Lehmann's bounds on two ¹A₁ levels of two electrons on charges 3/2, 1/2, 1/2 and 1/2 (60° rhombus, R = 2.5 bohr)

Two electrons move in the continuum around fixed point charges: X(1), X(2), X(3) and X(4) go round a rhombus of side R, whose angle at X(1) is 60°, where R = 2.5. In atomic units Ĥ = h₁ + h₂ + 1/r₁₂, with h = −∇²/2 − (3/2)/r_X(1) − (1/2)/r_X(2) − (1/2)/r_X(3) − (1/2)/r_X(4). Energies omit the Coulomb energy among the centres, 3·(1/4)/2.5 + 2·(3/4)/2.5 + (3/4)/4.33 ≈ 1.073. The point group is C2v, with X(1) at (0, 0, 1.44), X(2) at (0, 1.25, −0.72), X(3) at (0, 0, −2.89) and X(4) at (0, −1.25, −0.72). In the sector ¹A₁ (totally symmetric), the levels are E₀ ≤ E₁ ≤ …, with each multiplet counted once. Enclose the lowest few together.

Energy bounds are rounded outwards (lower ones and ρ down, upper ones up), and certified gaps are rounded up. The height above E₀ and its percentage come from the printed bounds.

The states of h below −0.217 are counted by the eigenvalues above 1 of its Birman–Schwinger kernel. Expanding that in 1540 Sturmians, with a bound on the rest, shows that eigenvalue number 30 is at most 0.966, so there are only 29: 12×a₁ + 7×b₂ + 7×b₁ + 3×a₂. Gaussian orbitals |i⟩ approximate those, and 5×a₁ + 2×b₂ + 2×b₁ + a₂ more allow for correlation. Bounds on their residuals prove h ≥ Σ eᵢ|i⟩⟨i| − 0.217(1 − P), where P projects on all 39. These are the main ones used below, with their radius about the centre of charge, their mean inverse distance from each kind of centre (which shows where they sit) and their e:

orbital | √⟨r²⟩ | ⟨1/r_X(1)⟩ | ⟨1/r_X(2)⟩ | ⟨1/r_X(3)⟩ | e
1a₁ | 1.74 | 1.47 | 0.43 | 0.24 | −1.6547
2a₁ | 2.23 | 0.48 | 0.61 | 0.48 | −1.0192
3a₁ | 3.6 | 0.36 | 0.37 | 0.54 | −0.6292
4a₁ | 3.9 | 0.43 | 0.28 | 0.26 | −0.5977
5a₁ | 5.0 | 0.27 | 0.27 | 0.24 | −0.4491
6a₁ | 4.4 | 0.26 | 0.28 | 0.22 | −0.4314

Without repulsion a configuration has its bare energy, the sum of its e. A state with an electron outside P is only known to lie above −1.6547 − 0.217 = −1.8717, a ceiling on every bound from these orbitals. Bazley's projection restores part of the repulsion: by Cauchy–Schwarz, 1/r₁₂ is at least the operator that is (Q r₁₂ Q)⁻¹ on a set Q of configurations and 0 elsewhere, so that replacement lowers every level.

Alone in Q, a configuration is lifted by 1/⟨r₁₂⟩, which is less than its true ⟨1/r₁₂⟩, while the others stay at their bare energies. The lowest few are:

sector | configuration | bare | ⟨r₁₂⟩ | bare + 1/⟨r₁₂⟩ | ⟨1/r₁₂⟩
¹A₁ | (1a₁)² | −1.6547 − 1.6547 = −3.3094 | 1.500 | −2.64 | 0.914
¹A₁ | 1a₁ 2a₁ | −1.6547 − 1.0192 = −2.6739 | 2.813 | −2.32 | 0.491
¹A₁ | 1a₁ 3a₁ | −1.6547 − 0.6292 = −2.2839 | 3.887 | −2.03 | 0.371
¹A₁ | 1a₁ 4a₁ | −1.6547 − 0.5977 = −2.2524 | 3.574 | −1.97 | 0.391
¹A₁ | 1a₁ 5a₁ | −1.6547 − 0.4491 = −2.1038 | 4.898 | −1.90 | 0.261
¹A₁ | 1a₁ 6a₁ | −1.6547 − 0.4314 = −2.0861 | 4.414 | −1.86 | 0.268
¹A₁ | (2a₁)² | −1.0192 − 1.0192 = −2.0384 | 2.661 | −1.66 | 0.496

That projection supplies a ρ ≤ Eₙ. Take the lowest n Ritz functions ψ of K correlated Gaussians, with upper bounds λ and residuals r = (Ĥ − λ)ψ. If their matrix of (Ĥ − x)(Ĥ − ρ) has k negative eigenvalues, then at least k levels lie between x and ρ, so Eₙ₋ₖ > x. That is Lehmann's bound. Even with half its kinetic energy, h is certified to stay above −3.1. So with T the electrons' kinetic energy and any s > 0, Ĥ + c ≥ (T + s)/2 for c = 6.2 + s/2. Dividing the product by Ĥ + c gives a weighted bound, in which (ρ + c)μ takes the place of ‖r‖² when x is near λ, for a certified μ ≥ 2⟨r|(T + s)⁻¹|r⟩. For comparison, "one by one" estimates the gap from applying that to single functions from the top down, each taking as its ρ the better of the result for the level above and Bazley's bound on it.

¹A₁ has 17·18/2 (a₁⊗a₁) + 9·10/2 (b₂⊗b₂) + 9·10/2 (b₁⊗b₁) + 4·5/2 (a₂⊗a₂) = 253 configurations. With Q made from the lowest orbitals:

orbitals | size of Q | E₀ ≥ | E₁ ≥ | E₂ ≥
1 | 1 | −2.6739 | −2.6429 | −2.2839
2 | 3 | −2.6427 | −2.2839 | −2.2806
3 | 4 | −2.6411 | −2.2839 | −2.2800
4 | 5 | −2.6397 | −2.2839 | −2.2799
6 | 12 | −2.6288 | −2.2781 | −2.1038
9 | 21 | −2.6271 | −2.2748 | −2.0861
13 | 34 | −2.6260 | −2.2745 | −1.9824
29 | 140 | −2.6220 | −2.2720 | −1.9805
34 | 198 | −2.6069 | −2.2653 | −1.9722
39 | 253 | −2.5907 | −2.2560 | −1.9694

Take n = 2, ρ = −1.97, s = 2 and c = 7.2. In brackets is each Ritz value's gap to its weighted lower bound, with both rounded outwards:

K | λ₀ | λ₁ | seconds
8 | −2.542 (0.405) | −2.210 (0.607) | 0.3
16 | −2.556 (0.073) | −2.229 (0.282) | 0.6
32 | −2.559 (0.019) | −2.237 (0.061) | 1.5
64 | −2.5604 (0.0027) | −2.2389 (0.0083) | 4.3
128 | −2.56052 (0.00035) | −2.2391 (0.0011) | 15
256 | −2.560540 (0.000046) | −2.23915 (0.00016) | 59

At K = 256, the certified gaps compare with the estimates from the matrix's diagonal alone:

level | ‖r‖²/(ρ − λ) | unweighted gap | μ(ρ + c)/(ρ − λ) | weighted gap | one by one
E₀ | 0.0342/0.590540 ≈ 0.058 | 0.059 | 5.14×10⁻⁶·5.23/0.590540 ≈ 4.6×10⁻⁵ | 0.000046 | 7.9×10⁻⁵
E₁ | 0.0433/0.26915 ≈ 0.16 | 0.17 | 7.74×10⁻⁶·5.23/0.26915 ≈ 0.00015 | 0.00016 | 0.00015

level | leading configurations (uncertified) | best enclosure | height above E₀
E₀ | (1a₁)² 79%, 1a₁ 2a₁ 15% | [−2.560586, −2.560540] | —
E₁ | 1a₁ 2a₁ 65%, 1a₁ 3a₁ 13% | [−2.23931, −2.23915] | [0.321230, 0.321436] (±0.032%)